The order of the levels of a one-electron model of At

In the continuum in three dimensions, H = −½∇² + V(r) in atomic units, with V(r) = −(1 + 84/(1 + 4.4(e^(1.4r) − 1)))/r. The parameters are round model values. A level's label starts with its number of radial nodes plus ℓ + 1. In what order do the bound levels come, as 85 spin-½ particles fill them, and how short a proof does each step have?

Bounds are rounded outwards (lower ones down, upper ones up), and each staircase's heights away from the curve that it bounds, sometimes with an extra margin. Gaps between levels come from the printed numbers.

At a fixed energy ε, w = √r times the radial function obeys w″ = Qw in the variable ln r, with Q = (ℓ + ½)² + 2r²(V − ε). By Sturm's theorem its zeros count the sector's levels below ε, and raising Q can only remove zeros. So a staircase above Q can prove that one level is below ε, and a staircase below Q that the next is above. The table lists consecutive levels from a validated integration, leaving out the deepest, with the running number of states. It then gives the gap to the next level, between the middles of their intervals and relative to the lower one's binding energy, a separating ε, and the fewest steps found for the two staircases, with at most 60 each and round radii.

level | E between | states | gap | ε | steps
4d | −17.36 and −17.35 | 46 | 60% | −10 | 12 + 8
4f | −7.020 and −7.019 | 60 | 27% | – | none found
5s | −5.104 and −5.103 | 62 | 28% | – | none found
5p | −3.694 and −3.693 | 68 | 64% | −2 | 24 + 31
5d | −1.333 and −1.332 | 78 | 65% | −0.9 | 43 + 38
6s | −0.4622 and −0.4621 | 80 | 54% | – | none found
6p | −0.2145 and −0.2144 | 86 | 53% | – | none found
7s | −0.09976 and −0.09975 | 88 | 31% | – | none found
7p | −0.06847 and −0.06846 | 94 | 16% | – | none found
6d | −0.05744 and −0.05743 | 104 | – | – | –
In this model the 85 particles leave one place free in 6p.

One of these pairs of staircases is written out below. On a step of height ±k², let a be k times its length in ln r. Then y = w′/w becomes k(y + k tanh a)/(k + y tanh a) for +k², and k(y − k tan a)/(k + y tan a) for −k². A finite first step starts w at y = k, and the last step adds a zero if it's entered with y < −k. A wall is an infinitely high step, which starts w at zero or ends the count. Each row gives the radius where a step ends, its height (proved in interval arithmetic), a, the new y and the zeros so far. The proof itself uses unrounded a and y.

For 4d < −10, Q = 6.25 − 2r + 20r² − 840r/(22e^(1.4r) − 17), and a staircase above Q must give at least two zeros:
r | height | a | y | zeros
0.036 | 6.26 | – | 2.502 | 0
0.057 | 1.28 | 0.5199 | 1.480 | 0
0.075 | −0.81 | 0.2470 | 0.8856 | 0
0.095 | −2.26 | 0.3554 | 0.2689 | 0
0.12 | −3.57 | 0.4414 | −0.5846 | 0
0.18 | −4.87 | 0.8948 | −4.981 | 0
0.41 | −6.82 | 2.150 | −0.2518 | 1
0.5 | −5.13 | 0.4495 | −1.421 | 1
0.6 | −2.59 | 0.2934 | −2.600 | 1
0.74 | 1.91 | 0.2898 | −4.709 | 1
1.1 | 17.46 | 1.656 | 17.25 | 2
∞ | wall | – | – | 2

For 4f > −10, Q = 12.25 − 2r + 20r² − 840r/(22e^(1.4r) − 17), and a staircase below Q must give no zeros:
r | height | a | y | zeros
0.094 | 2.48 | – | 1.575 | 0
0.13 | 0.7 | 0.2713 | 1.199 | 0
0.165 | −0.47 | 0.1634 | 0.8427 | 0
0.205 | −1.31 | 0.2484 | 0.4654 | 0
0.43 | −1.87 | 1.013 | −1.117 | 0
0.55 | −0.51 | 0.1758 | −1.722 | 0
0.75 | 2.05 | 0.4441 | −2.258 | 0
∞ | 8.26 | – | k ≈ 2.874 | 0